Extending a lower bound as orbitals are added: 6 electrons in 5 orbitals of hypofluorous acid with its F–O–H angle at 155°

Hypofluorous acid (FHO, SMILES OF), with its F–O–H angle set to 155°. Bond lengths in Å: O–F 1.38; O–H 0.97. We keep 6 electrons in 5 localized RHF/cc-pVDZ orbitals, and freeze the other 12. Filled in the mean field: 1 = σ(O–H), 2 = σ(O–F), 3 = sp(O). Empty: 4 = σ*(O–F), 5 = σ*(O–H).

Let a_p and b_p remove an up and a down electron from orbital p, and E_pq = a_p†a_q + b_p†b_q. Then H = Σ h_pq E_pq + ½ Σ (pq|rs) (E_pq E_rs − δ_qr E_ps) is defined by these rounded integrals, with h_pq = h_qp and (pq|rs) = (qp|rs) = (rs|pq). Any others are set to zero. That can drop small repulsion integrals, apart from their mean field, which we add to h. With that and the rounding, this H is only a model of the active space. Energies are in millihartree.
h11 = −4172, h22 = −3740, h33 = −3864, h44 = −3102, h55 = −2509, h12 = −173, h13 = −311, h14 = −44, h15 = −589, h23 = −186, h24 = −599, h25 = 155, h34 = −30, h35 = 33, h45 = 42
(11|11) = 862, (11|22) = 507, (11|33) = 617, (11|44) = 538, (11|55) = 674, (22|22) = 753, (22|33) = 547, (22|44) = 735, (22|55) = 404, (33|33) = 901, (33|44) = 589, (33|55) = 508, (44|44) = 766, (44|55) = 422, (55|55) = 664
(12|12) = 47, (13|13) = 37, (14|14) = 45, (15|15) = 148, (23|23) = 29, (24|24) = 244, (25|25) = 29, (34|34) = 42, (35|35) = 23, (45|45) = 23
(11|12) = −26, (11|13) = −16, (11|14) = −15, (11|15) = 139, (11|23) = −21, (11|24) = 178, (11|25) = 10, (11|34) = −41, (11|35) = 11, (11|45) = −40, (22|12) = 64, (22|14) = 42, (22|15) = 91, (22|23) = 29, (22|24) = −31, (22|25) = −59, (22|34) = 44, (22|35) = −28, (22|45) = −12, (33|12) = −4, (33|13) = 61, (33|14) = −15, (33|15) = 136, (33|23) = 23, (33|24) = 175, (33|25) = −52, (33|34) = 11, (33|35) = −5, (33|45) = −73, (44|12) = 54, (44|13) = 8, (44|14) = 34, (44|15) = 118, (44|23) = 21, (44|24) = −19, (44|25) = −63, (44|34) = 38, (44|35) = −24, (44|45) = −22, (55|12) = −51, (55|13) = −3, (55|14) = −31, (55|15) = 13, (55|23) = −11, (55|24) = 124, (55|25) = 35, (55|34) = −29, (55|35) = 26, (55|45) = −30
(12|13) = −18, (12|14) = 43, (12|15) = 25, (12|23) = 10, (12|24) = 3, (12|25) = −10, (12|34) = 17, (12|35) = −19, (12|45) = 11, (13|14) = −24, (13|15) = 3, (13|23) = −3, (13|24) = 7, (13|25) = −12, (13|34) = −7, (13|35) = 14, (13|45) = −15, (14|15) = 10, (14|23) = 11, (14|24) = 13, (14|34) = 17, (14|35) = −19, (14|45) = 15, (15|23) = −6, (15|24) = 56, (15|25) = −38, (15|34) = −8, (15|35) = −14, (15|45) = −25, (23|24) = 11, (23|25) = −9, (23|34) = 33, (23|35) = −15, (23|45) = −4, (24|25) = 9, (24|34) = −9, (24|35) = −3, (24|45) = −38, (25|34) = −12, (25|35) = 6, (25|45) = 13, (34|35) = −20, (35|45) = −5

We have numbered the empty orbitals roughly in order of falling occupation, from a preliminary diagonalization of the whole active space. We begin with orbitals 1 to 4, dropping every term of H that has another, and then bring back orbital 5. H, E₀, the operators and the sums over orbitals always refer to the orbitals kept so far.

E₀ is the lowest energy of this finite-basis H for 6 electrons with total spin 0. ⟨H⟩ is linear in the moments γ_pq = ⟨E_pq⟩ and Γ(pq|rs) = ⟨E_pq E_rs⟩ − δ_qr γ_ps, the spin-free one- and two-electron reduced density matrices (RDMs). As H is real, we can take the state to be real, with γ_pq = γ_qp and Γ(pq|rs) = Γ(rs|pq) = Γ(qp|sr). Minimizing ⟨H⟩ over all values of the moments that meet a chosen set of necessary conditions is a semidefinite program, and gives a lower bound (the variational 2-RDM method, or bootstrap).

Our operators are the excitations E_pq, the triplet excitations M_pq = √6 b_p†a_q, the singlet pairs S_pq = b_q a_p + b_p a_q, the triplet pairs T_pq = √6 a_q a_p, the hole pairs S† and T†, and c_p = √2 a_p and c†. The square roots only clear fractions. Averaging a state over all directions of its spin leaves γ and Γ unchanged, so we always do so, for trial states too. Then γ and Γ determine the averages of our operators' products. Normal ordering gives
⟨E_pq†E_rs⟩ = δ_pr γ_qs + Γ(qp|rs)
⟨S_pq†S_rs⟩ = Γ(pr|qs) + Γ(ps|qr)
For holes, add 2δ_pq w_rs + 2δ_rs w_pq − δ_ps w_rq − δ_rq w_ps to each Γ(pq|rs), where w = δ − γ.

The N-representability conditions that we impose are:
- Sum rules, two for the number of electrons and one for the total spin: Σ γ_pp = 6, Σ_r Γ(pq|rr) = 5γ_pq and Σ_r Γ(pr|rq) = −γ_pq.
- Box bounds: 0 ≤ γ_pp ≤ 2, 0 ≤ Γ(pp|qq) ≤ 4, and any other γ is within ±1 and Γ within ±2.
- ⟨A†A⟩ ≥ 0 for each single operator A above.
- The square O†O has ⟨O†O⟩ ≥ 0 for every real combination O of the operators in a chosen basis, so that their moment matrix ⟨A†B⟩ is positive semidefinite. It has a block for each type of operator, and the constant 1 counts as type E. Complete blocks give the P (S, T), Q (S†, T†) and G (E, M) conditions. With only two holes, as at the start, Q alone would already be exact.

This H is small enough to diagonalize, so we do that first. To make a trial state, we take the main kets of the exact lowest state, and optimize and round their amplitudes. This trial state, which we don't normalize, gives an upper bound. In its kets, pq creates the singlet pair a_p†b_q† + a_q†b_p†, and pp creates a_p†b_p†.
ψ = 100|11 22 33⟩ − 16|11 33 44⟩ − 3|11 22 44⟩ − 3|11 23 44⟩ − |22 33 44⟩
Its energy is U ≈ −14618.450, and its correlation energy, counted from its first ket, is 40. The orbitals hold 2.00, 1.95, 2.00 and 0.06 electrons, each rounded separately. By the gap we mean U minus the lower bound, and by a gain or loss a rise or fall of the lower bound. We also solve with complete blocks beforehand, and use that bound and E₀ to judge our progress and decide when to stop.

We start with an empty basis. The bound is then −21316.

At each step we look for single operators or small groups that would rule out the current minimizer, and shortlist them, mainly by cheap estimates that use ψ. We try each candidate by solving again, and keep the one that raises the bound most per operator. Those that we show or work through are picked afterwards: the winner, and a sample that favours large gains and violations. Choices are made before rounding, and ties or very near ties are broken arbitrarily. Gains, losses and computed bounds follow from the rounded gaps, so a very small gain or loss shows as zero. Moments, matrix entries, weights and other diagnostics are each rounded from unrounded values, so they can disagree in the last digits, or show as zero when small. Numbers are computed in floating point unless they are called proved. Proved bounds are rounded outwards, and the windows between them come from the printed numbers, as do percentages. By the minimizer we mean the optimal moments, taken near their analytic centre if they aren't unique.

The dual solution is a certificate: it writes ⟨H⟩ as the bound plus nonnegative terms, such as weighted squares. A term's slack is its value in ψ, so the slacks add up to the gap and show where the bound, or ψ, falls short. In a tight certificate, an operator's square can therefore have a large weight only if the operator nearly annihilates ψ. A certificate's split into squares isn't unique, so squares that we quote in different places can come from different splits. In tables, O combines the new operators, and perhaps some already in the basis, so that its square has a negative average at the minimizer.

Step 1. The gap is 6698. We try 22 candidates, and show 6.
Terms with most slack, taking at most one from each block: 244(2 + Γ(24|24)) has 412; 187(2 + Γ(12|41)) has 374.
The off-diagonal moments that lower the minimizer's energy most, relative to ψ, are Γ(11|24) = −2 (0.00 in ψ; coefficient 356 in ⟨H⟩, counting every term with this moment), Γ(24|33) = −2 (0.00 in ψ; coefficient 350 in ⟨H⟩), γ13 = 1 (0.00 in ψ; coefficient −622 in ⟨H⟩) and Γ(24|24) = −2 (−0.31 in ψ; coefficient 244 in ⟨H⟩).
add | O | ⟨O†O⟩ | in ψ | gain
E12, E14, E21 | E12 + E14 + E21 | −12 | 0.1 | 1027
M11, M24 | M11 − M24 | −12 | 0.2 | 952
M13, M24, M32 | M13 − M24 + M32 | −36 | 0.2 | 146
S23, S34 | S34 + 0.8 S23 | −5.1 | 1.3 | 578
S12†, S14† | S12† + S14† | −8.0 | 0 | 832
S23†, S34† | S23† + S34† | −8.0 | <0.01 | 796
We keep M11 and M24.

Steps 2 to 15, showing only what we keep:
step | gap | add | O | ⟨O†O⟩ | in ψ | gain
2 | 5746 | M33 | M24 − M33 | −12 | 0.2 | 908
3 | 4838 | M21 | M11 + M21 | −12 | 0.2 | 612
4 | 4226 | M31 | M11 + M31 | −12 | <0.1 | 554
5 | 3672 | M13 | M13 + M21 | −12 | 0.2 | 712
6 | 2960 | M14 | M13 + M14 | −12 | <0.1 | 801
7 | 2159 | M42 | M14 + M21 − M42 | −18 | 6.0 | 505
8 | 1654 | M23 | M23 − M24 | −16 | 0.3 | 446
9 | 1208 | M34 | M33 + M34 | −12 | <0.1 | 564
10 | 644 | M12 | M12 − M23 | −12 | 0.1 | 221
11 | 423 | M43 | M14 − 0.9 M43 | −8.8 | 4.7 | 174
12 | 248.8 | M41 | M14 − 0.7 M41 | −5.9 | 2.8 | 95.2
13 | 153.6 | M32 | M23 − M32 | −12 | 0.2 | 84.3
14 | 69.3 | M22 | M22 + M24 | −12 | 0.2 | 63.2
15 | 6.09 | S22†, S44† | S22† + 0.2 S44† | −0.028 | 0.0062 | 2.43

With 17 operators added, the gap is 3.66. We stop here to keep the program small. We try removing each operator in turn, but drop none.

The sum-of-squares certificate for the conditions that we chose, rounded to rational numbers and verified in exact arithmetic, proves E₀ ≥ −14622.12.

With the trial state, we have proved −14622.12 ≤ E₀ ≤ −14618.44, a window of 3.68, or 9.2% of ψ's correlation energy. Our earlier diagonalization gave E₀ ≈ −14618.70, so the lower bound is off by 3.42 and the upper by 0.26.

Now bring back orbital 5, σ*(O–H). That can lower E₀, so the last lower bound need not hold.

As before, we first diagonalize H, solve with complete blocks, and make a trial state:
ψ = 500|11 22 33⟩ − 80|11 33 44⟩ − 36|22 33 55⟩ − 19|11 23 44⟩ − 17|11 22 44⟩ + 15|11 22 34⟩ − 12|11 33 45⟩ − 11|12 33 55⟩ − 11|13 22 55⟩ + 9|11 22 35⟩ − 9|15 24 33⟩ − 8|11 22 55⟩ − 8|11 33 55⟩ − 8|13 22 45⟩ − 7|11 23 45⟩ − 7|15 22 33⟩ − 7|22 33 44⟩ − 6|14 22 33⟩ − 6|22 33 45⟩ + 6|33 44 55⟩ + 4|12 33 44⟩ − 3|15 22 34⟩ + 2|11 23 55⟩ − 2|11 24 35⟩ − 2|12 35 44⟩ + 2|13 44 55⟩ + 2|14 33 55⟩ + 2|15 33 44⟩ + |14 23 55⟩ + |25 33 44⟩
Its energy is U ≈ −14639.890, and its correlation energy, counted from its first ket, is 62. The orbitals hold 1.98, 1.94, 1.99, 0.06 and 0.02 electrons, each rounded separately.

With the basis that we have, the bound is −21803.

No operator in the basis acts on the new orbital yet. So for as long as box bounds account for over 30% of the gap, we try whole classes of operators that do, and keep the class that gains most per operator if it closes at least a fifth of the gap. The gap is 7163.
Off the diagonal, the energy is lowered most by Γ(11|15) = −2 (−0.03 in ψ; coefficient 278 in ⟨H⟩), Γ(15|33) = −2 (−0.05 in ψ; coefficient 272 in ⟨H⟩) and γ15 = 0.40 (−0.02 in ψ; coefficient −1178 in ⟨H⟩).
add | gain
E15, E25, E35, E45 | 644
E15, E25, E35, E45, E51, E52, E53, E54, E55 | 2327
E51, E52, E53, E54 | 217
M15, M25, M35, M45 | 4896
M15, M25, M35, M45, M51, M52, M53, M54, M55 | 6840
M51, M52, M53, M54 | 3695
S15, S25, S35, S45, S55 | 2242
S15†, S25†, S35†, S45†, S55† | 2165
T15, T25, T35, T45 | 201
T15†, T25†, T35†, T45† | 131
We keep M15, M25, M35 and M45.

The gap is 2267.
Terms with most slack: 148(2 + Γ(15|15)) has 275; the square of M45 + 0.62 M22 + 0.52 M42 + 0.47 M33 + … with weight 80 has 214; 176(1 − γ25) has 176.
Off the diagonal, the energy is lowered most by Γ(15|33) = −2 (−0.05 in ψ; coefficient 272 in ⟨H⟩), Γ(15|22) = −2 (−0.05 in ψ; coefficient 182 in ⟨H⟩) and Γ(15|15) = −2 (−0.14 in ψ; coefficient 148 in ⟨H⟩).
add | gain
E15, E25, E35, E45 | 159
E15, E25, E35, E45, E51, E52, E53, E54, E55 | 1420
E51, E52, E53, E54 | 141
M51, M52, M53, M54 | 1395
M51, M52, M53, M54, M55 | 1944
S15, S25, S35, S45, S55 | 627
S15†, S25†, S35†, S45†, S55† | 1030
T15, T25, T35, T45 | 114
T15†, T25†, T35†, T45† | 245
We keep M51, M52, M53, M54 and M55.

Steps 1 to 10, showing only what we keep:
step | gap | add | O | ⟨O†O⟩ | in ψ | gain
1 | 323 | S24† | S24† − 0.7 S22† − 0.7 S44† | −1.9 | 1.3 | 140
2 | 183.1 | S25† | S24† + 0.7 S25† | −0.18 | 0.018 | 28.4
3 | 154.7 | S33† | S22† + S33† + 0.4 S44† | −1.1 | 0.17 | 24.0
4 | 130.7 | S15† | S15† + 0.7 S33† + 0.6 S24† | −0.34 | 0.005 | 19.0
5 | 111.7 | S55† | S15† − 0.2 S55† | −0.13 | 0.14 | 13.6
6 | 98.1 | S11† | S11† + 0.7 S33† + 0.3 S55† | −0.20 | 0.19 | 8.1
7 | 90.0 | E15, E24, E42, E51 | E15 + E24 + 0.5 E42 + 0.5 E51 | −1.3 | 0.50 | 33.5
8 | 56.5 | S12† | S12† + 0.9 S22† + 0.3 S44† | −0.16 | 0.093 | 6.9
9 | 49.6 | S23† | S23† + S24† | −0.10 | 0.011 | 7.0
10 | 42.6 | S14† | S23† − 0.6 S14† + 0.5 S33† | −0.050 | 0.0062 | 4.3

Step 11. The gap is 38.3. We try 32 candidates.
Slack in each block or other part of the certificate, leaving out any that rounds to zero: single operators 0.9, E 4.5, M 24.4, S† 8.5.
Off the diagonal, the energy is lowered most by γ24 = 0.035 (0.003 in ψ; coefficient −1198 in ⟨H⟩), γ13 = 0.06 (0.01 in ψ; coefficient −622 in ⟨H⟩) and Γ(15|15) = −0.25 (−0.14 in ψ; coefficient 148 in ⟨H⟩).
As a check, we then solve for each operator not yet in block E, with these gains: the constant → 0.0; E11 → 0.0; E12 → 0.0; E13 → 1.6; E14 → 0.6; E21 → 0.4; E22 → 0.0; E23 → 1.4; E25 → 0.8; E31 → 0.4; E32 → 0.0; E33 → 0.2; E34 → 0.1; E35 → 1.7; E41 → 0.5; E43 → 0.1; E44 → 2.0; E45 → 0.3; E52 → 0.0; E53 → 0.0; E54 → 1.9; E55 → 2.3.
And for each not yet in block S†: S13† → 2.4; S34† → 3.6; S35† → 0.6; S45† → 3.3.
The best of these is also the best of our candidates. We keep S34†, which puts a singlet pair into sp(O) and σ*(O–F). Since S34† puts an electron into the nearly full sp(O), it nearly annihilates ψ, and its square averages to only 0.0062 there. The new certificate has S34† in the square of S22† + 0.95 S23† + 0.75 S34† + 0.66 S24† + …, with weight 77, and its cross terms with S34† supply 109 of the coefficient 350 of Γ(24|33) in ⟨H⟩.

If a square averages to −v at the minimizer, forcing it up to zero should raise the bound by about kv²/2, where k is its stiffness. A new operator often gains more than that, since it allows other squares too. One extra solve gives the stiffness of every square: 1/k = gᵀ(∇²Φ)⁻¹g, where g is the gradient of that average with respect to the independent moments, and Φ = −μ Σ log det is the interior-point solver's barrier, summed over the blocks and scalar inequalities, at the central path's point with μ = gap/200. These estimates can be a poor guide, so we leave them out at steps where box bounds account for much of the gap.

Step 12. The gap is 34.7. We try 31 candidates, and show 8.
Terms with most slack: the square of M45 + 0.8 M22 − 0.65 M15 + 0.46 M11 + … with weight 56 has 7; the square of S11† + 0.75 S22† − 0.72 S15† + 0.48 S23† + … with weight 46 has 3.9; the square of E24 + 0.91 E15 + 0.25 E42 + 0.21 E51 with weight 98 has 3.8.
(a) The minimizer has Γ(22|22) = 1.88 (1.94 in ψ) and Γ(11|22) = 3.71 (3.86 in ψ). For A = S22†, B = S12†, C = S44† and D = S45†,
⟨A†A⟩ = 4 − 4γ22 + 2Γ(22|22) = 0.131
⟨A†B⟩ = −2γ12 + 2Γ(12|22) = 0.000, ⟨B†B⟩ = 2 − γ11 − γ22 + Γ(11|22) + Γ(12|21) = 0.031
⟨A†C⟩ = 2Γ(24|24) = −0.636, ⟨B†C⟩ = 2Γ(14|24) = −0.089, ⟨C†C⟩ = 4 − 4γ44 + 2Γ(44|44) = 3.51
⟨A†D⟩ = 2Γ(24|25) = −0.172, ⟨B†D⟩ = Γ(14|25) + Γ(15|24) = −0.146, ⟨C†D⟩ = −2γ45 + 2Γ(44|45) = −0.06, ⟨D†D⟩ = 2 − γ44 − γ55 + Γ(44|55) + Γ(45|54) = 1.90
So O = A + 0.7B + 0.2C + 0.2D has ⟨O†O⟩ = −0.031, against 0.042 in ψ.
Adding S45† would give the enlarged matrix the lowest eigenvalue −0.048, whose eigenvector's square has stiffness 2200, which suggests a gain of 2.5. It gains 4.4.
(b) The minimizer has Γ(24|44) = 0.043 (0.00 in ψ; coefficient −38 in ⟨H⟩), Γ(44|44) = 0.039 (0.058 in ψ), Γ(22|22) = 1.88, Γ(22|24) = 0.01, Γ(22|44) = 0.10, Γ(24|24) = −0.32 and Γ(24|42) = −0.04. For O = S44 − 0.6 S24 + 0.2 S22,
⟨O†O⟩ = 2Γ(44|44) + 0.36[Γ(22|44) + Γ(24|42)] + 0.08Γ(22|22) − 2.4Γ(24|44) + 0.8Γ(24|24) − 0.48Γ(22|24) = 0.078 + 0.022 + 0.150 − 0.103 − 0.256 − 0.005 = −0.114, against 0.021 in ψ.
Adding S22, S24 and S44 would give eigenvalue −0.084 and stiffness 490, so we expect 1.7. They gain 2.6.
Gains from other candidates: E13 → 1.2; E14 → 0.6; E25 → 0.4; E35 → 1.4; E44 → 1.5; E44 and E54 → 2.4.
We keep S45†, which puts a singlet pair into σ*(O–F) and σ*(O–H).

Step 13. The gap is 30.3. We try 30 candidates, and show 8.
(a) The minimizer has Γ(24|53) = −0.04 (0.00 in ψ; coefficient −6 in ⟨H⟩) and Γ(24|42) = −0.04 (−0.01 in ψ; coefficient 244 in ⟨H⟩). For A = E24, B = E35 and C = E42,
⟨A†A⟩ = γ44 + Γ(24|42) = 0.092
⟨A†B⟩ = Γ(24|53) = −0.0410, ⟨B†B⟩ = γ55 + Γ(35|53) = 0.065
⟨A†C⟩ = Γ(24|24) = −0.308, ⟨B†C⟩ = Γ(24|35) = −0.089, ⟨C†C⟩ = γ22 + Γ(24|42) = 1.87
So O = A + 0.8B + 0.2C has ⟨O†O⟩ = −0.0089, against 0.010 in ψ.
Adding E35 would give eigenvalue −0.031 and stiffness 1000, so we expect 0.5. It gains 1.2.
(b) The minimizer has Γ(11|33) = 3.72 (3.95 in ψ). For A = S13†, B = S25†, C = S45† and D = S55†,
⟨A†A⟩ = 2 − γ11 − γ33 + Γ(11|33) + Γ(13|31) = 0.025
⟨A†B⟩ = Γ(12|35) + Γ(15|32) = 0.024, ⟨B†B⟩ = 2 − γ22 − γ55 + Γ(22|55) + Γ(25|52) = 0.068
⟨A†C⟩ = Γ(14|35) + Γ(15|34) = 0.148, ⟨B†C⟩ = −γ24 + Γ(24|55) + Γ(25|54) = −0.03, ⟨C†C⟩ = 2 − γ44 − γ55 + Γ(44|55) + Γ(45|54) = 1.90
⟨A†D⟩ = 2Γ(15|35) = 0.230, ⟨B†D⟩ = −2γ25 + 2Γ(25|55) = −0.06, ⟨C†D⟩ = −2γ45 + 2Γ(45|55) = −0.10, ⟨D†D⟩ = 4 − 4γ55 + 2Γ(55|55) = 3.62
So O = A − 0.4B − 0.1C − 0.1D has ⟨O†O⟩ = −0.013, against 0.042 in ψ.
Adding S13† would give eigenvalue −0.032 and stiffness 1800, so we expect 0.9. It gains 1.9.
Gains from other candidates: E25 → 0.4; E34 → 0.5; E44 → 1.6; E45 → 0.3; S35† → 0.9; T12†, T23† and T24† → 1.7.
We keep S13†, which puts a singlet pair into σ(O–H) and sp(O). Since S13† puts an electron into the nearly full sp(O), it nearly annihilates ψ, and its square averages to only 0.0032 there. The new certificate has S13† in the square of S13† + 0.71 S23† − 0.48 S11† − 0.45 S14† + …, with weight 61, and its cross terms with S13† supply −55 of the coefficient −82 of Γ(11|34) in ⟨H⟩.

Step 14. The gap is 28.38. We try 30 candidates, and show 8.
Slack by part: single operators 1.1, E 3.2, M 16.4, S† 7.7.
add | lowest eigenvector of the enlarged matrix | eigenvalue −v | eigenvector's square in ψ | k | kv²/2 | gain
E13 | 0.7 E24 + 0.6 E15 − 0.4 E13 + 0.2 E42 + … | −0.016 | 0.016 | 3200 | 0.41 | 1.19
E34 | 0.7 E15 + 0.6 E24 + 0.4 E34 + 0.2 E51 + … | −0.016 | 0.017 | 2400 | 0.31 | 0.93
E35 | 0.6 E24 + 0.5 E35 + 0.5 E15 + 0.2 E42 + … | −0.030 | 0.010 | 1300 | 0.59 | 1.30
E45 | 0.7 E24 + 0.6 E15 + 0.2 E42 − 0.1 E45 + … | −0.0023 | 0.016 | 31000 | 0.08 | 0.27
E55 | 0.7 E24 + 0.6 E15 − 0.3 E55 + 0.2 E42 + … | −0.018 | 0.018 | 3400 | 0.55 | 1.62
S35† | 0.6 S35† + 0.4 S15† − 0.4 S14† + 0.4 S13† + … | −0.015 | 0.0019 | 8500 | 1.0 | 1.99
T12†, T24† | 0.8 T24† − 0.6 T12† | −0.040 | 0.0065 | 480 | 0.38 | 1.02
T12†, T24†, T25† | 0.8 T24† − 0.5 T12† + 0.3 T25† | −0.058 | 0.0074 | 430 | 0.72 | 2.03
We keep S35†, which puts a singlet pair into sp(O) and σ*(O–H).

Step 15. The gap is 26.39. We try 27 candidates, and show 6.
add | eigenvector | −v | in ψ | k | kv²/2 | gain
E13 | 0.7 E24 + 0.6 E15 − 0.4 E13 + 0.2 E42 + … | −0.012 | 0.015 | 3600 | 0.26 | 0.85
E21 | 0.7 E24 + 0.6 E15 − 0.2 E21 + 0.2 E42 + … | −0.0025 | 0.016 | 21000 | 0.07 | 0.23
E44 | 0.7 E24 + 0.6 E15 − 0.3 E44 + 0.2 E42 + … | −0.015 | 0.024 | 6100 | 0.69 | 1.57
E54 | 0.7 E24 + 0.6 E15 − 0.3 E54 + 0.2 E42 + … | −0.014 | 0.016 | 5600 | 0.55 | 1.47
E55 | 0.7 E24 + 0.6 E15 − 0.3 E55 + 0.2 E42 + … | −0.018 | 0.017 | 3800 | 0.62 | 1.69
T14†, T24†, T25† | 0.9 T24† + 0.4 T14† + 0.3 T25† | −0.058 | 0.0028 | 810 | 1.4 | 2.75
We keep E55, which counts the electrons in σ*(O–H).

Step 16. The gap is 24.70. We try 28 candidates, and show 7.
Terms with most slack: the square of M45 + 0.72 M22 + 0.27 M11 + 0.23 M55 + … with weight 88 has 6; the square of S11† − 0.54 S13† + 0.48 S25† − 0.46 S15† + … with weight 70 has 4.0; the square of E24 + 0.92 E15 − 0.27 E55 + 0.24 E42 + … with weight 101 has 2.7.
add | eigenvector | −v | in ψ | k | kv²/2 | gain
E11, E22, E44 | 0.5 E44 − 0.5 E55 − 0.4 E11 + 0.4 E22 + … | −0.043 | 0.0089 | 2300 | 2.1 | 4.66
E23 | 0.7 E24 + 0.6 E15 − 0.2 E55 − 0.2 E23 + … | −0.0021 | 0.015 | 17000 | 0.04 | 0.15
E25 | 0.7 E24 − 0.6 E25 + 0.3 E15 − 0.2 E55 + … | −0.012 | 0.013 | 3300 | 0.24 | 0.42
E34 | 0.7 E15 + 0.6 E24 + 0.4 E34 + 0.1 E51 + … | −0.013 | 0.013 | 3300 | 0.28 | 0.81
E35 | 0.6 E35 + 0.6 E24 + 0.4 E15 + 0.2 E42 + … | −0.028 | 0.0073 | 1200 | 0.47 | 0.84
E54 | 0.7 E24 + 0.6 E15 − 0.3 E54 + 0.2 E42 + … | −0.0079 | 0.015 | 7300 | 0.23 | 0.74
T14†, T24†, T25† | 0.8 T24† + 0.5 T14† + 0.3 T25† | −0.058 | 0.0032 | 880 | 1.5 | 2.93
We keep E11, E22 and E44. The sum E11 + E55 counts the electrons in σ(O–H) and σ*(O–H) together, and that number fluctuates much less than its parts: its variance is 0.0077 in ψ, against 0.027 for E11 alone. The new certificate has E11 in the square of E55 + 0.95 E11 − 0.94 E22 + 0.47 E24 + 0.07 E42 + …, with weight 61, and its cross terms with E11 supply 63 of the coefficient 356 of Γ(11|24) in ⟨H⟩.

Step 17. The gap is 20.04. We try 25 candidates.
Slack by part: E 4.0, M 11.5, S† 4.5.
Off the diagonal, the energy is lowered most by γ13 = 0.028 (0.007 in ψ; coefficient −622 in ⟨H⟩), Γ(15|24) = −0.16 (−0.07 in ψ; coefficient 112 in ⟨H⟩) and γ24 = 0.010 (0.003 in ψ; coefficient −1198 in ⟨H⟩).
As a check, we then solve for each operator not yet in block E, with these gains: the constant → 0.89; E12 → 1.05; E13 → 0.28; E14 → 2.07; E21 → 1.48; E23 → 0.29; E25 → 0.51; E31 → 0.33; E32 → 0.06; E33 → 0.89; E34 → 1.73; E35 → 0.42; E41 → 0.39; E43 → 0.03; E45 → 0.82; E52 → 0.15; E53 → 0.04; E54 → 0.93.
The best of these is also the best of our candidates. We keep E14, which moves an electron from σ*(O–F) to σ(O–H). The new certificate has E14 in the square of E24 − 0.77 E44 + 0.74 E11 − 0.73 E22 − 0.56 E14 + …, with weight 73, and its cross terms with E14 supply 60 of the coefficient 84 of Γ(14|22) in ⟨H⟩.

Steps 18 to 21, showing only what we keep:
step | gap | add | O | ⟨O†O⟩ | in ψ | gain
18 | 17.97 | E34 | E15 + 0.7 E24 + 0.7 E34 + 0.2 E51 + 0.15 E42 | −0.027 | 0.028 | 1.37
19 | 16.60 | E45 | E44 − 0.9 E45 − 0.9 E55 − 0.8 E11 + 0.8 E22 | −0.029 | 0.028 | 1.18
20 | 15.42 | E54 | E55 + 0.8 E11 − 0.8 E22 − 0.8 E44 − 0.4 E54 | −0.0053 | 0.021 | 1.02
21 | 14.40 | E12 | E12 − 0.9 E55 − 0.5 E11 + 0.5 E22 + 0.5 E44 + 0.5 E54 | −0.032 | 0.013 | 1.80

With 35 operators added, the gap is 12.60. We stop here to keep the program small. We try removing each operator in turn, but drop none.

The sum-of-squares certificate for the conditions that we chose, rounded to rational numbers and verified in exact arithmetic, proves E₀ ≥ −14652.49. These are some of its main squares:
weight | operator | slack
188 | E15 + 0.58 E24 + 0.23 E34 − 0.16 E45 + … | 1.5
116 | S11† + 0.39 S22† − 0.15 S13† + 0.11 S25† + … | 0.5
107 | E24 − 0.24 E44 + 0.23 E11 − 0.22 E22 + … | 0.8
100 | E55 − 0.84 E44 + 0.81 E11 − 0.81 E22 + … | 1.1
92 | M24 − 0.46 M55 − 0.36 M11 − 0.28 M34 + … | 0.8
The sum E22 + E44 counts the electrons in σ(O–F) and σ*(O–F) together, and that number fluctuates much less than its parts: its variance is 0.014 in ψ, against 0.12 for E44 alone.

With the trial state, we have proved −14652.49 ≤ E₀ ≤ −14639.88, a window of 12.61, or 20% of ψ's correlation energy. Our earlier diagonalization gave E₀ ≈ −14640.28, so the lower bound is off by 12.21 and the upper by 0.40.

Here is a summary, with the gaps that complete blocks would leave, alone and with the T1 and T2 conditions (⟨O†O + OO†⟩ ≥ 0 for every cubic O):
orbitals | operators kept | gap | with P, Q and G | with T1 and T2 too
4 | 17 | 3.66 | 0.245 | 0.245
5 | 52 | 12.60 | 2.888 | 0.398